Weighted clusters for the spin-1/2 J–Q model on the bilayer star lattice, J = (1, 0.8, 0.6), Q = 2

Spins 1/2 sit on the infinite bilayer star lattice. Its 2D cell has twelve sites (A1 to A12), and A5(0,−1) is A5 shifted by (0,−1) cells. Each cell's 24 bonds form three symmetry classes:
class 1, J₁ = 1: A1–A3, A1–A12, A2–A7, A2–A9, A3–A12, A4–A5, A4–A8, A5–A8, A6–A10, A6–A11, A7–A9, A10–A11 (in a layer, making triangles)
class 2, J₂ = 0.8: A1–A5(0,−1), A2–A6(0,−1), A3–A4, A7–A11(−1,0), A8–A12(1,0), A9–A10 (in a layer, making dimers)
class 3, J₃ = 0.6: A1–A2, A3–A9, A4–A10, A5–A6, A7–A12, A8–A11 (rungs, making dimers)
H = Σ J Sᵢ·Sⱼ − Q Σ R counts each bond once, with Q = 2 and ħ = 1. Each cell has a term R on the rings A1–A2–A6(0,−1)–A5(0,−1), A3–A4–A10–A9 and A7–A11(−1,0)–A8(−1,0)–A12. On a ring 1–2–3–4, R = Π₁₂Π₃₄ + Π₁₄Π₂₃, with the singlet projector Πᵢⱼ = 1/4 − Sᵢ·Sⱼ. Bound the ground-state energy per site, e.

Bounds are rounded outwards (lower ones down, upper ones up). Unless stated otherwise, gaps and percentages come from the printed numbers.

Let c₁, c₂, c₃ be the means of ⟨S·S⟩ over each class and r that of ⟨R⟩ over the rings. Then e = c₁ + 0.4 c₂ + 0.3 c₃ − 0.5 r. One bond has S·S = −3/4, 1/4 at total spin 0, 1, with levels −0.75, 0.25 in class 1; −0.6, 0.2 in class 2; −0.45, 0.15 in class 3. R lies between 0 and 3/2. Term by term, e ≥ −0.75 − (1/2) × 0.6 − (1/2) × 0.45 − (1/4) × 3 = −2.0250.

Any state bounds e from above. These repeat a unit along the given cell vectors, perhaps with commuting or disjoint gates on top, so that interval arithmetic can evaluate them on the infinite lattice.
optimized unit | repeated by | e ≤
twelve unentangled spins | (1,0) (0,1) | −0.55 + 10⁻⁶
one 12-site cluster | (1,0) (0,1) | −1.1185
two 12-site clusters joined by four 4-site gates | (1,0) (1,−2) | −1.1259

For Anderson's cluster bound, spread one cell's total couplings, 12 for c₁, 4.8 for c₂, 3.6 for c₃ and −6 for r, over the matching terms in a cluster, to make an operator W. Averaged over its symmetry copies, ⟨W⟩ = 12e in the ground state, so e ≥ λ/12 for its lowest eigenvalue λ. The weights can be tuned, and other terms added with weights that cancel over equivalent places, since neither changes that average. These are six of 43 clusters tried with tuned weights, each the best trade-off of bound and simplicity in its size range, except V, picked as a weaker contrast:
I, A1 with its four neighbours and one further site: A1, A5(0,−1), A2, A6(0,−1), A3, A12
II, A1 with its four neighbours and three further sites: A1, A5(0,−1), A2, A6(0,−1), A3, A12, A10(0,−1), A11(0,−1)
III, A1 with its four neighbours and six further sites: A1, A5(0,−1), A2, A3, A12, A7, A9, A4, A8(−1,0), A10, A11(−1,0)
IV, A1 with its four neighbours and seven further sites: A1, A5(0,−1), A2, A6(0,−1), A3, A12, A7, A9, A4(0,−1), A8(0,−1), A4, A8(−1,0)
V, a class-1 triangle with its six neighbours and three further sites: A1, A3, A12, A2, A7, A9, A4, A5(0,−1), A8(−1,0), A10, A6(0,−1), A11(−1,0)
VI, a square with its six neighbours and six further sites: A1, A2, A7, A12, A3, A9, A4, A10, A5(0,−1), A6(0,−1), A8(−1,0), A11(−1,0), A5, A6, A8, A11

The table has certified lower bounds on e, with the number of free weights in brackets. The gap is from a row's best bound to the best trial state's energy, relative to 1.0634, that state's depth below the infinite-temperature energy −0.0625.
cluster | sites | bonds by class | equal weights | tuned weights | added pair terms | added four-site terms | gap | seconds
I | 6 | 3+2+2 | −1.3523 | −1.1627 (3) | −1.1627 (4) | none free | 3.5% | <0.1
II | 8 | 6+2+2 | −1.3523 | −1.1578 (1) | −1.1539 (2) | none free | 2.6% | 0.3
III | 11 | 6+5+5 | −1.1687 | −1.1504 (7) | −1.1489 (22) | not run | 2.2% | 0.4
IV | 12 | 9+4+4 | −1.2765 | −1.1449 (9) | −1.1422 (23) | not run | 1.5% | 2
V | 12 | 6+6+6 | −1.1649 | −1.1489 (1) | none free | none free | 2.2% | 0.2
VI | 16 | 12+6+8 | −1.2200 | −1.1407 (9) | −1.1381 (21) | not run | 1.1% | 25
On VI, tuned weights close 84% of the gap from −1.2200 and added pair terms 2.8%.

Number the sites of IV from 1 to 12. Each row's terms share its weight evenly.
for | terms | equal weight | mean in a ground state of that W | tuned weight
c₁ | 1–5, 1–6 | 8/3 | −0.029 | 5.1
c₁ | 2–9, 2–10 | 8/3 | 0.000 | 4.02
c₁ | 3–7, 3–8 | 8/3 | −0.007 | 1.64
c₁ | 5–6 | 4/3 | −0.278 | 0.89
c₁ | 7–8 | 4/3 | −0.661 | 0.14
c₁ | 9–10 | 4/3 | −0.750 | 0.21
c₂ | 1–2 | 1.2 | −0.524 | 5.23
c₂ | 3–4 | 1.2 | −0.526 | −2.73
c₂ | 5–11, 6–12 | 2.4 | −0.619 | 2.3
c₃ | 1–3 | 0.9 | −0.470 | 1.92
c₃ | 2–4 | 0.9 | −0.472 | −0.35
c₃ | 5–8, 6–7 | 1.8 | −0.231 | 2.03
r | 1–3–4–2 | −6 | 1.493 | −6
Equal weights let c₁ be −0.750 on 9–10 but 0.000 on the equivalent 2–9. Tuning gives these two terms the weights 0.21 and 2.0, and both means become −0.084 in a mixture of the tuned W's lowest states. For total Sᶻ = 0, 1, 2, 3, 4, W's lowest levels are −13.7412, −13.7386, −13.7367, −12.2578, −9.9960, and no other sector goes below the least of them. With these rounded weights, interval Cholesky factorization proves W ≥ −13.7412, so e ≥ −1.1451. The table's −1.1449 comes from a separate certificate, with the weights tuned to seven decimals.

That optimum still tells apart operators that the lattice makes equivalent. Added terms equalize the sets (a), (b) and (c) in turn, each the best of up to four tried, using nine of the 14 further free weights.
set | added terms | mean just before its turn | weight
(a) | S·S on 1–9, 1–10 | 0.056 | −2.14
(a) | S·S on 1–11, 1–12 | 0.057 | −0.46
(a) | S·S on 2–5, 2–6 | 0.059 | 0.96
(a) | S·S on 4–7, 4–8 | 0.068 | 1.63
(a) | S·S on 5–12, 6–11 | 0.068 | 0.01
(b) | S·S on 1–7, 1–8 | 0.064 | −1.68
(b) | S·S on 3–5, 3–6 | 0.066 | 0.73
(b) | S·S on 4–9, 4–10 | 0.074 | 1.29
(b) | S·S on 5–7, 6–8 | 0.059 | −0.34
(c) | S·S on 1–4 | 0.245 | −3
(c) | S·S on 2–3 | 0.245 | 0.92
(c) | S·S on 7–12, 8–11 | 0.248 | 2.08
The 13 earlier weights are now 6.82, 2.29, 1.91, 0.81, 0.05, 0.12, 7.69, −5.31, 2.42, 6.14, −4.77, 2.23, −6. With this rounding, W ≥ −13.7094, so e ≥ −1.1425, a gain of 0.0026. With unrounded weights, the three steps bring 56.6%, 28.8% and 14.6% of the gain. The table's −1.1422 comes from a separate certificate, with all 23 free weights tuned to seven decimals.

The best lower bound is the table's entry for VI with added pair terms, whose certificate isn't printed. So −1.1381 ≤ e ≤ −1.1259, which is 0.5759 to 0.5881 below the unentangled state's −0.55. Diagonalizing 12 sites with periods (1,0) (0,1) gives an uncertified −1.1488, which the lower bound rules out for the infinite lattice.
uncertified mean | optimum of cluster VI | best trial state | difference × coefficient in e
c₁ | −0.0732 | −0.0471 | 0.0261
c₂ | −0.5148 | −0.5276 | −0.0051
c₃ | −0.4609 | −0.4550 | 0.0018
r | 1.4413 | 1.4625 | −0.0106
The last column adds up to 0.0122, which is cluster VI's gap.

Retuning cluster IV, without added terms, at other values of Q gives these bounds, beside its uncertified means:
Q | e ≥ | c₁ | c₂ | c₃ | r
0.5 | −0.6326 | −0.16 | −0.49 | −0.40 | 1.24
1 | −0.7952 | −0.13 | −0.51 | −0.43 | 1.35
1.5 | −0.9674 | −0.10 | −0.51 | −0.44 | 1.40
2.5 | −1.3254 | −0.07 | −0.52 | −0.46 | 1.45
3 | −1.5077 | −0.06 | −0.52 | −0.47 | 1.46
4 | −1.8757 | −0.05 | −0.52 | −0.47 | 1.48
Used as a trial state at another Q, the original ground state has energy e + (−0.25 r)(Q − 2), which can't be below that row's bound. Since e ≤ −1.1259, Q = 1 gives r ≥ (−0.7952 + 1.1259)/0.25 ≥ 1.322.